The two lowest Pᵉ levels of three bosons on a centre of charge 6, by Lehmann's method

Three identical spinless bosons of unit mass and charge −1 move around a fixed charge Z = 6. In the continuum and in atomic units, H = Σᵢ(pᵢ²/2 − 6/rᵢ) + Σᵢ<ⱼ 1/rᵢⱼ. The sector Pᵉ has L = 1 and even parity, with multiplets at E₁ ≤ E₂ ≤ …. Enclose E₁ and E₂.

Bounds and ranges are rounded outwards (lower ends down, upper ends up), with c and η rounded up. Gaps and the last table's ranges come from the printed numbers.

For a large nuclear charge Z, first-order perturbation theory gives:
order as Z → ∞ | configuration | energy | at Z = 6
1 | 1s2p3p | −(49/72)Z² + 0.4544Z | −21.77
2 | 1s2p4p | −(21/32)Z² + 0.3744Z | −21.38
3 | 1s2p5p | −(129/200)Z² + 0.3347Z | −21.21

Lehmann's method needs a proved count of the Pᵉ levels below some ρ. Bazley's inequality 1/r₁₂ ≥ P(P r₁₂ P)⁻¹P gives solvable Hamiltonians below H, where P projects on pairs from a set of hydrogenic and compact Slater-type orbitals. All omitted orbitals of each l are lowered to the first of them (marked ≥) and feel no repulsion, so the lowest state that uses one is infinitely degenerate, and caps every bound.
orbitals | states | cap (core + omitted orbitals) | E₁ ≥ | E₂ ≥ | E₃ ≥
no repulsion | – | – | −24.5 | −23.625 | −23.22
1s, 2p–5p | 6 | 1s + ≥3d, ≥3d at −22.000 | −22.315 | −22.000 | −22.000
1s, 2p–7p, 3d | 51 | P° + ≥8p at −21.539 | −22.304 | −21.819 | −21.607
1s, 2p–7p, 3d + 5 compact | 217 | P° + ≥8p at −21.408 | −22.135 | −21.674 | −21.470
1s, 2p–7p, 3d + 14 compact | 916 | P° + ≥8p at −21.392 | −22.112 | −21.654 | −21.452
1s, 2p–7p, 3d–4d + 25 compact | 3343 | P° + ≥8p at −21.386 | −22.104 | −21.646 | −21.445

From above, 450 Gaussians exp(−Σ aᵢⱼ rᵢ·rⱼ) times one component of u × v, with u and v linear in the rᵢ, projected on Pᵉ, give E₁ ≤ −22.090440 and E₂ ≤ −21.633358. E₁ and E₂ are at least 0.44 apart; E₂ and E₃ are at least 0.18 apart. So exactly two levels lie below ρ = −21.445.

If (H − x)(H − ρ)/(H + c) is negative on a j-dimensional trial space, with H + c > 0, at least j levels lie between x and ρ. For normalized Ritz vectors ψᵢ with values Uᵢ, the inverse is needed only on Rᵢ = (H − Uᵢ)ψᵢ, and only from above (Goerisch). Split H into kinetic and potential energy, T + V. In this sector H ≥ −22.104, so a dilation gives 0.85T + V ≥ −22.104/0.85. Hence H + c ≥ 0.15(T + 4) for c = 26.61 ≥ 0.15 × 4 + 22.104/0.85. Heat kernels then give a matrix η ≥ ⟨Rᵢ,(T + 4)⁻¹Rⱼ⟩. As (ρ + c)/0.15 ≤ 34.5, level i loses about 34.5ηᵢᵢ/(ρ − Uᵢ) while that is well below the spacings. Otherwise a higher vector's loss can drag down the levels beneath it. The proved bounds solve the whole 2×2 problem, in ball arithmetic.
10 Gaussians (1.1 s):
  U₁ = −21.995, ‖R₁‖² = 179, η₁₁ = 0.0793, proved E₁ ≥ −26.00
  U₂ = −21.5263, ‖R₂‖² = 180, η₂₂ = 0.0877, proved E₂ ≥ −24.39
30 Gaussians (4.0 s):
  U₁ = −22.085, ‖R₁‖² = 54.0, η₁₁ = 0.00391, proved E₁ ≥ −22.345
  U₂ = −21.628, ‖R₂‖² = 53.4, η₂₂ = 0.00352, proved E₂ ≥ −22.150
80 Gaussians (11 s):
  U₁ = −22.0902, ‖R₁‖² = 15.2, loss ≈ 34.5 × 2.32×10⁻⁴/0.645 = 0.012, proved E₁ ≥ −22.1026
  U₂ = −21.6330, ‖R₂‖² = 15.5, loss ≈ 34.5 × 3.10×10⁻⁴/0.188 = 0.057, proved E₂ ≥ −21.6892
200 Gaussians (48 s):
  U₁ = −22.090430, ‖R₁‖² = 4.50, loss ≈ 34.5 × 1.37×10⁻⁵/0.645 = 7.3×10⁻⁴, proved E₁ ≥ −22.091161
  U₂ = −21.63334, ‖R₂‖² = 4.55, loss ≈ 34.5 × 1.72×10⁻⁵/0.188 = 0.0032, proved E₂ ≥ −21.63649
450 Gaussians (180 s):
  U₁ = −22.090440, ‖R₁‖² = 1.10, loss ≈ 34.5 × 2.89×10⁻⁶/0.645 = 1.5×10⁻⁴, proved E₁ ≥ −22.090595
  U₂ = −21.633358, ‖R₂‖² = 2.34, loss ≈ 34.5 × 3.60×10⁻⁶/0.188 = 6.6×10⁻⁴, proved E₂ ≥ −21.634015

Lower bounds with 450 Gaussians, and gaps relative to binding energies of about 0.997 and 0.540:
method | E₁ | E₂
comparison Hamiltonian | −22.104 (1.4%) | −21.646 (2.3%)
Lehmann without the weight 1/(H + c) | −34.1 (1200%) | −23.79 (399%)
one vector, ρ = the next comparison level | −22.090655 (0.022%) | −21.634015 (0.12%)
one vector, ρ = the bound just proved for the level above | −22.090650 (0.021%) | −21.634015 (0.12%)
both vectors together | −22.090595 (0.016%) | −21.634015 (0.12%)
For E₁, moving ρ from −21.646 to −21.445 by including the higher vector narrows the gap by a factor of 1.4.

A core with L = 0 and even parity can't couple with a free boson to Pᵉ. The Pᵉ continuum starts at the lowest P° level of two bosons, which a separate calculation puts in [−21.09336, −21.09333]. The best enclosures follow, with each binding energy also written as 8/ν². The last two columns are the trial states', and uncertified.
i | Eᵢ | Eᵢ − E₁ | binding | ν | ⟨Σrᵢ⟩ | repulsion
1 | [−22.090595, −22.090440] | 0 | [0.99708, 0.99727] | [2.83229, 2.83257] | 4.09 | 2.098
2 | [−21.634015, −21.633358] | [0.45642, 0.45724] | [0.53999, 0.54069] | [3.8465, 3.8491] | 6.61 | 1.742